Free energy of a sixteen-vertex model on the square lattice

Each edge of the infinite square lattice is empty (0) or carries a bond (1). A vertex has Boltzmann weight 2 with no bond; 3 with one bond; 1 with two bonds in line, two bonds at a right angle or four bonds; and is otherwise forbidden. Bound κ = lim Z^(1/N), where Z sums these weights on a rectangle of N vertices, with the outgoing edges free. The free energy per vertex is −kT ln κ.

Bounds are rounded outwards (lower ones down, upper ones up), and the gaps between them come from the printed numbers.

Let λₙ and μₙ be the growth factors of Z per row on an open strip and on a cylinder, with rows of n vertices. Building Z column by column instead uses a matrix S that is symmetric, because the weights are mirror symmetric. Rayleigh's principle for S, with half of a strip as trial vector, gives κ^(n−m) ≥ λₙ/λₘ for even m < n, and tr Sⁿ gives κⁿ ≤ μₙ for even n (Calkin–Wilf).

Each growth factor is the top eigenvalue of a transfer matrix T, in which a row stands for the n edges that lead to the next. Rows equivalent under spatial symmetry form one class. Entry (i, j) sums the weights of all rows of class j that can follow one of class i. Rows that are forbidden, or that nothing can follow, are left out.

With no vertices a row is one free edge, so λ₀ = 2.
Strip of 1, on 0, 1: T = [9 5; 5 2], so λ₁ = (11 + √149)/2 ≈ 11.603.
Strip of 2, on 00, 01, 11: T = [41 48 17; 24 26 5; 17 10 2] has the characteristic factor x³ − 69x² − 291x + 1576, so λ₂ ≈ 72.704.
Cylinder of 2, joined both ways round, on 00, 01, 11: T = [23 24 11; 12 14 3; 11 6 2] has the characteristic factor x³ − 39x² − 31x + 456, so μ₂ ≈ 39.493.
Strip of 3, on 000, 001, 010, 011, 101, 111: T = [186 214 115 162 57 56; 107 98 81 80 24 17; 115 162 41 48 56 17; 81 80 24 26 17 5; 57 48 56 34 9 5; 56 34 17 10 5 2] maps (20, 11, 12, 7, 6, 4) to (9154, 4962, 5314, 3092, 2652, 1806), so 3092/7 ≤ λ₃ ≤ 9154/20. Numerically, λ₃ ≈ 451.41.
Cylinder of 3, on 000, 001, 011, 111: T = [90 171 117 36; 57 101 60 11; 39 60 25 3; 36 33 9 2] maps (20, 12, 7, 5) to (4851, 2827, 1690, 1189), so 2827/12 ≤ μ₃ ≤ 4851/20. Numerically, μ₃ ≈ 239.32.
Strip of 4, on 0000, 0001, 0010, 0011, 0101, 0110, 0111, 1001, 1011, 1111: T = [845 978 1026 724 548 386 534 290 390 185; 489 476 636 302 310 267 266 107 138 56; 513 636 572 374 374 115 162 195 242 56; 362 302 374 226 138 81 80 57 80 17; 274 310 374 138 226 81 80 81 80 17; 386 534 230 162 162 41 48 185 112 17; 267 266 162 80 80 24 26 56 34 5; 290 214 390 114 162 185 112 41 48 17; 195 138 242 80 80 56 34 24 26 5; 185 112 112 34 34 17 10 17 10 2] maps (33, 18, 19, 11, 10, 12, 7, 10, 6, 4) to (92777, 50399, 53239, 31004, 28396, 33540, 19611, 27476, 16523, 11475), so 27476/10 ≤ λ₄ ≤ 11475/4. Numerically, λ₄ ≈ 2805.6.
Cylinder of 4, on 0000, 0001, 0011, 0101, 0111, 1111: T = [431 1020 776 260 516 119; 255 608 372 186 236 36; 194 372 220 78 96 11; 130 372 156 142 96 11; 129 236 96 48 36 3; 119 144 44 22 12 2] maps (19, 11, 7, 6, 4, 3) to (28822, 16305, 10203, 8923, 6160, 4339), so 4339/3 ≤ μ₄ ≤ 6160/4. Numerically, μ₄ ≈ 1492.3.

Each eigenvalue lies between a Rayleigh quotient and the largest ratio (Tv)ᵢ/vᵢ of a positive vector (Collatz–Wielandt), and what follows uses those enclosures unrounded, or the exact values. The table takes the best m, and gives the least gap so far in ln κ over the estimated entropy, Δ ≈ 1.02 per vertex.
n | m | κ ≥ | κ ≤ | gap/Δ | time
1 | 0 | 5.8016 | – | – | <0.01 s
2 | 0 | 6.0292 | 6.2844 | 4.1% | <0.01 s
3 | 2 | 6.2087 | – | 1.2% | <0.01 s
4 | 2 | 6.2120 | 6.2153 | 0.052% | <0.01 s
5 | 4 | 6.21448 | – | 0.013% | <0.01 s
6 | 4 | 6.214526 | 6.214571 | 0.00071% | <0.01 s
7 | 6 | 6.214558 | – | 0.00021% | <0.01 s
8 | 6 | 6.21455866 | 6.21455931 | 1.0×10⁻⁵% | <0.01 s
9 | 8 | 6.21455906 | – | 3.9×10⁻⁶% | <0.01 s
10 | 8 | 6.214559070 | 6.214559081 | 1.7×10⁻⁷% | 0.01 s

Parity matters here: λ₂/λ₁ = 6.266 exceeds κ and μ₃^(1/3) = 6.2085 is below κ.

Altogether 1.8268947763 ≤ ln κ ≤ 1.8268947782. With all weights raised to the powers 1 ∓ 0.0001, μ₁₀ gives κ ≤ 6.214054649 and κ ≤ 6.215063567. As ln κ is convex in that power, chords to κ ≥ 6.214559070 bound its slope, the mean log weight per vertex: 0.811709 ≤ ⟨ln w⟩ ≤ 0.811766. So the entropy has 1.015128 ≤ ln κ − ⟨ln w⟩ ≤ 1.015186.